Onsager's bound with moving nuclei: two of charge 4 and mass 1/2, with eight of charge −1

In the 3D continuum and in atomic units, two particles of mass 1/2 and charge 4 and eight of mass 1 and charge −1 interact by Coulomb forces alone. No exchange symmetry is imposed. Bound E, the bottom of the spectrum at zero total momentum.

Final and intermediate bounds are rounded outwards (lower ones down, upper ones up), with their coefficients rounded in the safe direction. Gaps come from the printed bounds.

1. Equal shares. Drop the repulsions, and let each particle split its kinetic energy equally among its attractive pairs. Each of the 16 pairs is a hydrogen atom, ak² − 4/r ≥ −16/(4a), where k is conjugate to r and a = 1/8 + 1/4 = 3/8. So E ≥ −256/(4·(3/8)) = −512/3 ≥ −170.67.

2. Tuned shares. Write the momenta as Q/2 + uᵢ for the positive particles and −Q/8 + vⱼ for the negative ones, where Σ uᵢ = Σ vⱼ = 0. Let S = Σ uᵢ² and S′ = Σ vⱼ². The commutators of rᵢⱼ with uᵢ, −vⱼ and Q are 1/2, 7/8 and 1 times the canonical one. The kinetic energy is S + S′/2 + 9Q²/16. Since (1/2)·0.441 + (7/8)·0.624 + 0.2335 = 1, k = 0.441uᵢ − 0.624vⱼ + 0.2335Q is conjugate to rᵢⱼ, and Σ k² ≤ 1.5559S + 0.77876S′ + 0.87236Q². With a = 0.642, aΣ k² is at most the kinetic energy, term by term, so E ≥ −256/(4·0.642) = −32000/321 ≥ −99.69.

3. Onsager's argument. Split 1/r = w + s with s = δ/(e^(δr) − 1). At wavenumber cδ, w's Fourier transform is proportional to 1/c² − Σ 2n/(n² + c²)², which is positive (Mathieu). So Σ qᵢqⱼw ≥ 0 with i = j included, and w(0) = δ/2. The w terms of all pairs are at least −(2·16 + 8)δ/4. Of the s terms keep only the attractions, with the last step's a and Hulthén's ak² − 4s ≥ −(4 − aδ)²/(4a):
E ≥ −16(4 − 0.642δ)²/(4·0.642) − 10δ ≥ −99.69 + 22δ − 2.568δ². At δ = 4.3, E ≥ −52.58.

4. A trial state. Form two separate atoms. In a product of e^(−ζr) about a nucleus, the recoil's cross terms vanish, and the reduced mass is 1/3. Each pair repels by 5ζ/8.
With four particles attached, the energy 6ζ² − 16ζ + 15ζ/4 is −2401/384 at ζ = 49/48.
So E ≤ −2·(2401/384) = −2401/192 ≤ −12.50.

Result: −52.58 ≤ E ≤ −12.50. Relative to the trial state's total binding, 12.50, the gaps are 1265% (equal shares), 698% (tuned shares) and 321% (Onsager).

Second case. Two particles of mass 1 and charge 4 and eight of mass 1 and charge −1 interact by Coulomb forces alone.

1. Equal shares. Each of the 16 pairs is a hydrogen atom, ak² − 4/r ≥ −16/(4a), where k is conjugate to r and a = 1/16 + 1/4 = 5/16. So E ≥ −256/(4·(5/16)) = −204.8.

2. Tuned shares. The kinetic energy is S/2 + S′/2 + 5Q²/16. Since (1/2)·0.356 + (7/8)·0.712 + 0.199 = 1, k = 0.356uᵢ − 0.712vⱼ + 0.199Q is conjugate to rᵢⱼ, and Σ k² ≤ 1.0139S + 1.0139S′ + 0.63362Q². With a = 0.493, aΣ k² is at most the kinetic energy, term by term, so E ≥ −256/(4·0.493) = −64000/493 ≥ −129.82.

3. Onsager's argument. The w terms of all pairs are at least −(2·16 + 8)δ/4.
E ≥ −16(4 − 0.493δ)²/(4·0.493) − 10δ ≥ −129.82 + 22δ − 1.972δ². At δ = 5.6, E ≥ −68.47.

4. A trial state. Form two separate atoms. In a product of e^(−ζr) about a nucleus, the recoil's cross terms vanish, and the reduced mass is 1/2. Each pair repels by 5ζ/8.
With four particles attached, the energy 4ζ² − 16ζ + 15ζ/4 is −2401/256 at ζ = 49/32.
So E ≤ −2·(2401/256) = −2401/128 ≤ −18.75.

Result: −68.47 ≤ E ≤ −18.75. Relative to the trial state's total binding, 18.75, the gaps are 992% (equal shares), 592% (tuned shares) and 265% (Onsager).

Third case. Two particles of mass 4 and charge 4 and eight of mass 1 and charge −1 interact by Coulomb forces alone.

1. Equal shares. Each of the 16 pairs is a hydrogen atom, ak² − 4/r ≥ −16/(4a), where k is conjugate to r and a = 1/64 + 1/4 = 17/64. So E ≥ −256/(4·(17/64)) = −4096/17 ≥ −241.0.

2. Tuned shares. The kinetic energy is S/8 + S′/2 + Q²/8. Since (1/2)·0.212 + (7/8)·0.85 + 0.15025 = 1, k = 0.212uᵢ − 0.85vⱼ + 0.15025Q is conjugate to rᵢⱼ, and Σ k² ≤ 0.35956S + 1.445S′ + 0.36121Q². With a = 0.346, aΣ k² is at most the kinetic energy, term by term, so E ≥ −256/(4·0.346) = −32000/173 ≥ −185.0.

3. Onsager's argument. The w terms of all pairs are at least −(2·16 + 8)δ/4.
E ≥ −16(4 − 0.346δ)²/(4·0.346) − 10δ ≥ −185.0 + 22δ − 1.384δ². At δ = 7.9, E ≥ −97.6.

4. A trial state. Form two separate atoms. In a product of e^(−ζr) about a nucleus, the recoil's cross terms vanish, and the reduced mass is 0.8. Each pair repels by 5ζ/8.
With four particles attached, the energy 5ζ²/2 − 16ζ + 15ζ/4 is −15.00625 at ζ = 2.45.
So E ≤ −2·15.00625 ≤ −30.0.

Result: −97.6 ≤ E ≤ −30.0. Relative to the trial state's total binding, 30.0, the gaps are 703% (equal shares), 517% (tuned shares) and 225% (Onsager).

Fourth case. Two particles of mass 10 and charge 4 and eight of mass 1 and charge −1 interact by Coulomb forces alone.

1. Equal shares. Each of the 16 pairs is a hydrogen atom, ak² − 4/r ≥ −16/(4a), where k is conjugate to r and a = 1/160 + 1/4 = 0.25625. So E ≥ −256/(4·0.25625) = −10240/41 ≥ −249.8.

2. Tuned shares. The kinetic energy is S/20 + S′/2 + 7Q²/80. Since (1/2)·0.143 + (7/8)·0.907 + 0.134875 = 1, k = 0.143uᵢ − 0.907vⱼ + 0.134875Q is conjugate to rᵢⱼ, and Σ k² ≤ 0.16360S + 1.6453S′ + 0.29107Q². With a = 0.300, aΣ k² is at most the kinetic energy, term by term, so E ≥ −256/(4·0.300) = −640/3 ≥ −213.4.

3. Onsager's argument. The w terms of all pairs are at least −(2·16 + 8)δ/4.
E ≥ −16(4 − 0.300δ)²/(4·0.300) − 10δ ≥ −213.4 + 22δ − 1.2δ². At δ = 9.2, E ≥ −112.6.

4. A trial state. Form two separate atoms. In a product of e^(−ζr) about a nucleus, the recoil's cross terms vanish, and the reduced mass is 10/11. Each pair repels by 5ζ/8.
With four particles attached, the energy 2.2ζ² − 16ζ + 15ζ/4 is −12005/704 at ζ = 245/88.
So E ≤ −2·(12005/704) = −12005/352 ≤ −34.1.

Result: −112.6 ≤ E ≤ −34.1. Relative to the trial state's total binding, 34.1, the gaps are 633% (equal shares), 526% (tuned shares) and 230% (Onsager).